Exactly solvable pieces for the spin-1 Heisenberg model on the triangle-decorated CdSO₄ net, J = (3/4, 2/3, 1/2, 1)

Spins 1 sit on the infinite CdSO₄ net with an extra site joined to both ends of every bond. Its 3D cell has six sites (A1, A2, B1, B2, C1, C2), and A1(1,0,0) is A1 shifted by (1,0,0) cells. Each cell's twelve bonds form four symmetry classes:
class 1, J₁ = 3/4: A1–A1(1,0,0), A2–A2(0,1,0) (original bonds, making chains)
class 2, J₂ = 2/3: A1–B1, A1–B1(−1,0,0), A2–B2, A2–B2(0,1,0) (making chains)
class 3, J₃ = 1/2: A1–A2, A1–A2(0,0,−1) (original bonds, making chains)
class 4, J₄ = 1: A1–C1, A1–C2, A2–C1, A2–C2(0,0,1) (making chains)
H = Σ J Sᵢ·Sⱼ counts each bond once, with ħ = 1. Bound the ground-state energy per site, e.

Decimal bounds are rounded outwards (lower ones down, upper ones up). Gaps and percentages come from the printed numbers.

Let cₖ be the mean of ⟨S·S⟩ over class k. The classes have 1/3, 2/3, 1/3 and 2/3 bonds per site, so e = (1/4)c₁ + (4/9)c₂ + (1/6)c₃ + (2/3)c₄. An operator inequality on a small piece, averaged over its symmetry copies, constrains c₁, c₂, c₃ and c₄ in any state. Minimizing e under such constraints gives a lower bound. A piece's sites are numbered as listed, and a sum of spins shares its letter with its quantum number.

Single bonds allow −2 ≤ c₁, c₂, c₃, c₄ ≤ 1, so e ≥ −55/18, with the optimum c = (−2, −2, −2, −2).

Stars.
(a) On the four-arm star {A1, B1, C1, C2, B1(−1,0,0)}, K = S₂+S₃+S₄+S₅ and T = S₁+K give S₁·K = (1/2)T(T+1) − (1/2)K(K+1) − 1, with minimum −5 at (K, T) = (4, 3) (next −4 at (3, 2), then −3 at (2, 1)). Its bonds 1–2, 1–5 (class 2) and 1–3, 1–4 (class 4) give 2c₂ + 2c₄ ≥ −5, which the last optimum's −8 violates.
(b) The four-arm star {A1, C1, C2, A1(1,0,0), A1(−1,0,0)} has the levels of (a). Its bonds 1–4, 1–5 (class 1) and 1–2, 1–3 (class 4) give 2c₁ + 2c₄ ≥ −5, which the last optimum's −8 violates.
(c) On the six-arm star {A1, A2, B1, C1, C2, A2(0,0,−1), B1(−1,0,0)}, K = S₂+…+S₇ and T = S₁+K give S₁·K = (1/2)T(T+1) − (1/2)K(K+1) − 1, with minimum −7 at (K, T) = (6, 5) (next −6 at (5, 4), then −5 at (4, 3)). Its bonds 1–3, 1–7 (class 2), 1–2, 1–6 (class 3) and 1–4, 1–5 (class 4) give 2c₂ + 2c₃ + 2c₄ ≥ −7, which the last optimum's −12 violates.
(d) The six-arm star {A1, B1, C1, C2, A1(1,0,0), A1(−1,0,0), B1(−1,0,0)} has the levels of (c). Its bonds 1–5, 1–6 (class 1), 1–2, 1–7 (class 2) and 1–3, 1–4 (class 4) give 2c₁ + 2c₂ + 2c₄ ≥ −7, which the last optimum's −12 violates.
By (a), (b), (c) and (d), e = (1/8)(2c₂ + 2c₄) + (1/9)(2c₁ + 2c₄) + (1/12)(2c₂ + 2c₃ + 2c₄) + (1/72)(2c₁ + 2c₂ + 2c₄) ≥ −5/8 − 5/9 − 7/12 − 7/72 = −67/36, now at c = (−1, −1, −1, −3/2).

Simplices.
(e) On the triangle {A1, B1, A1(1,0,0)}, T = S₁+S₂+S₃ gives S₁·S₂ + S₁·S₃ + S₂·S₃ = (1/2)T(T+1) − 3, with minimum −3 at T = 0 (next −2 at 1, then 0 at 2). Its bonds 1–3 (class 1) and 1–2, 2–3 (class 2) give c₁ + 2c₂ ≥ −3, which the last optimum's −3 just meets.
(f) The triangle {A1, A2, C1} has the levels of (e). Its bonds 1–2 (class 3) and 1–3, 2–3 (class 4) give c₃ + 2c₄ ≥ −3, which the last optimum's −4 violates.
By (a), (d), (e) and (f), e = (5/72)(2c₂ + 2c₄) + (7/72)(2c₁ + 2c₂ + 2c₄) + (1/18)(c₁ + 2c₂) + (1/6)(c₃ + 2c₄) ≥ −25/72 − 49/72 − 1/6 − 1/2 = −61/36, now at c = (−1, −1, 0, −3/2).

Pieces with weighted inner bonds.
(g) On the triangle {C1, A1, A2}, K = S₂+S₃ and T = S₁+K give 2S₁·K + S₂·S₃ = T(T+1) − (1/2)K(K+1) − 4, with minimum −5 at (K, T) = (1, 0) and (2, 1) (next −3 at (1, 1), then −2 at (0, 1)). Its bonds 2–3 (class 3) and 1–2, 1–3 (class 4), counted with their weights, give c₃ + 4c₄ ≥ −5, which the last optimum's −6 violates.
(h) On the 7-site piece {A1, C1, C2, B1, A1(1,0,0), A1(−1,0,0), B1(−1,0,0)}, K = S₄+S₅, L = S₆+S₇, M = S₂+S₃+K+L and T = S₁+M give S₁·M + S₆·S₇ + S₄·S₅ = (1/2)T(T+1) − (1/2)M(M+1) + (1/2)L(L+1) + (1/2)K(K+1) − 5, with minimum −7 at (K, L, M, T) = (0, 0, 2, 1), (0, 1, 3, 2) and (1, 1, 4, 3) (next −6), up to swapping like groups of sites. Its bonds 1–5, 1–6 (class 1), 1–4, 1–7, 4–5, 6–7 (class 2) and 1–2, 1–3 (class 4) give 2c₁ + 4c₂ + 2c₄ ≥ −7, which the last optimum's −9 violates.
(i) On the 7-site piece {A1, C1, C2, B1, A1(1,0,0), A1(−1,0,0), B1(−1,0,0)}, K = S₄+S₅, L = S₆+S₇, M = S₂+S₃+K+L and T = S₁+M give 2S₁·M + S₆·S₇ + S₄·S₅ = T(T+1) − M(M+1) + (1/2)L(L+1) + (1/2)K(K+1) − 6, with minimum −12 at (K, L, M, T) = (1, 1, 4, 3), (1, 2, 5, 4) and (2, 2, 6, 5) (next −11 at (0, 1, 3, 2) and (0, 2, 4, 3)), up to swapping like groups of sites. Its bonds 1–5, 1–6 (class 1), 1–4, 1–7, 4–5, 6–7 (class 2) and 1–2, 1–3 (class 4), counted with their weights, give 4c₁ + 6c₂ + 4c₄ ≥ −12, which the last optimum's −16 violates.
(j) On the four-triangle windmill {A1, A2, C1, B1, A1(1,0,0), C2, A2(0,0,−1), A1(−1,0,0), B1(−1,0,0)}, K = S₂+S₃, L = S₄+S₅, M = S₆+S₇, N = S₈+S₉, P = K+L+M+N and T = S₁+P give S₁·P + S₈·S₉ + S₆·S₇ + S₄·S₅ + S₂·S₃ = (1/2)T(T+1) − (1/2)P(P+1) + (1/2)N(N+1) + (1/2)M(M+1) + (1/2)L(L+1) + (1/2)K(K+1) − 9, with minimum −9 at (K, L, M, N, P, T) = (0, 0, 0, 1, 1, 0), (0, 0, 1, 1, 2, 1), (0, 1, 1, 1, 3, 2) and (1, 1, 1, 1, 4, 3) (next −8), up to swapping like groups of sites. Its two class-1, four class-2, two class-3 and four class-4 bonds give 2c₁ + 4c₂ + 2c₃ + 4c₄ ≥ −9, which the last optimum's −12 violates.
By (g), (h), (i) and (j), e = (1/12)(c₃ + 4c₄) + (1/36)(2c₁ + 4c₂ + 2c₄) + (1/36)(4c₁ + 6c₂ + 4c₄) + (1/24)(2c₁ + 4c₂ + 2c₃ + 4c₄) ≥ −5/12 − 7/36 − 1/3 − 3/8 = −95/72, now at c = (−1/6, −1, 1/3, −4/3).

Trial states give upper bounds.
Point the spins in a plane, with A1 at 0°, A2 at 0°, B1 at 120°, B2 at 120°, C1 at 180°, C2 at 180°, and turn them by 240°, 120° and 0° per cell along the three axes. Then c₁ = cos 120°, c₂ = cos 120°, c₃ = cos 0° and c₄ = cos 180°, so e ≤ −61/72 < −0.8472.
Put C1 and C2 down and A1, A2, B1 and B2 up, reversing with each step along the first or second axis. Then 2 of 2, 2 of 4, 0 of 2 and 4 of 4 bonds are antiparallel, so c = (−1, 0, 1, −1) and e ≤ −3/4 = −0.75.
On each antiparallel bond, with i up and j down, now apply exp(−2iθ SˣᵢSʸⱼ), and write s = sin θ, u = cos θ. These gates commute, and a partner of spin S shortens a site's mean spin by u^(2S). Summing 2S over a site's partners gives m = 10 (A1, A2), 2 (B1, B2) and 4 (C1, C2). With g = uᵐ⁻¹, a gated bond's ⟨S·S⟩ is multiplied by gᵢgⱼ + s(gᵢ + gⱼ), and any other's by u^(2S) for each partner that its ends don't share:
  c₁ = −u¹⁸ − 2su⁹
  c₂ = (1/2)u⁸ − (1/2)u¹⁰ − (1/2)su − (1/2)su⁹
  c₃ = u¹⁶
  c₄ = −u¹² − su³ − su⁹
At s = 0.19, c ≈ (−1.0403, −0.1582, 0.7452, −1.1429) and e ≤ −0.9681.
Or isolate the two-arm star {A1, C1, C2} and the bond {A2, B2}, repeated in every cell, and leave the other spin unpolarized. Rotation-averaged ground states make all other bonds vanish. On {A1, C1, C2}, K = S₂+S₃ and T = S₁+K give S₁·K = (1/2)T(T+1) − (1/2)K(K+1) − 1, with minimum −3 at (K, T) = (2, 1). So e ≤ (−3 − 4/3)/6 = −13/18 < −0.7222.

Each row keeps the pieces above it, except in the last column. Gaps run from the exact fractions above to the −0.9681 of the gated state, relative to its magnitude.
pieces added | inequalities kept for these pieces (the strongest for each left side) | e ≥ | gap | e ≥ from these and single bonds
single bonds | 8 | −3.0556 | 216% | −3.0556
stars | 39 | −1.8612 | 92% | −1.8612
simplices | 2 | −1.6945 | 75% | −1.8889
pieces with weighted inner bonds | 101 | −1.3195 | 36% | −1.3195
The last column also rests on:
  for simplices, e = (1/36)c₁ + (1/3)c₄ + (2/9)(c₁ + 2c₂) + (1/6)(c₃ + 2c₄) ≥ −1/18 − 2/3 − 2/3 − 1/2 = −17/9
Of the inequalities kept in all rows together, 132 aren't printed above, as no bound in the table needs them.

So −1.3195 ≤ e ≤ −0.9681. The gated state leaves slack 1.1736 in (g), 2.0008 in (h), 2.3180 in (i) and 3.2054 in (j). Multiplied by 1/12, 1/36, 1/36 and 1/24, that is 28%, 16%, 18% and 38% of the gap of 0.3514. With e ≤ −0.9681, the inequalities above force c₂ ≤ 0.541; −1.500 ≤ c₄ ≤ 0.013.

Varying J₂ alone also uses:
  c₁ + 4c₂ ≥ −5, from weights 2 (1–2, 1–3) and 1 (2–3) on the triangle {B1, A1, A1(1,0,0)}
  2c₂ + 2c₃ + 4c₄ ≥ −7, from weights 1 (1–2, 1–3, 1–4, 1–5, 1–6, 1–7, 4–5, 6–7) on the 7-site piece {A1, B1, B1(−1,0,0), A2, C1, C2, A2(0,0,−1)}
  2c₁ + 2c₃ + 4c₄ ≥ −7, from weights 1 (1–2, 1–3, 1–4, 1–5, 1–6, 1–7, 4–5, 6–7) on the 7-site piece {A1, A1(1,0,0), A1(−1,0,0), A2, C1, C2, A2(0,0,−1)}
  4c₁ + 6c₂ + 4c₃ + 8c₄ ≥ −16, from weights 2 (1–2, 1–3, 1–4, 1–5, 1–6, 1–7, 1–8, 1–9, 6–7, 8–9) and 1 (2–3, 4–5) on the four-triangle windmill {A1, B1, A1(1,0,0), A1(−1,0,0), B1(−1,0,0), A2, C1, C2, A2(0,0,−1)}
The bound is then a broken line:
J₂ | optimal c | e ≥
0 to 9/16 | (−7/6, −1/3, 1/3, −4/3) | −9/8 − (2/9)J₂
9/16 to 3/4 | (−1/6, −1, 1/3, −4/3) | −7/8 − (2/3)J₂
3/4 to 9/8 | (1/6, −7/6, 1/3, −4/3) | −19/24 − (7/9)J₂
9/8 to 2 | (1/3, −4/3, 1/6, −7/6) | −2/3 − (8/9)J₂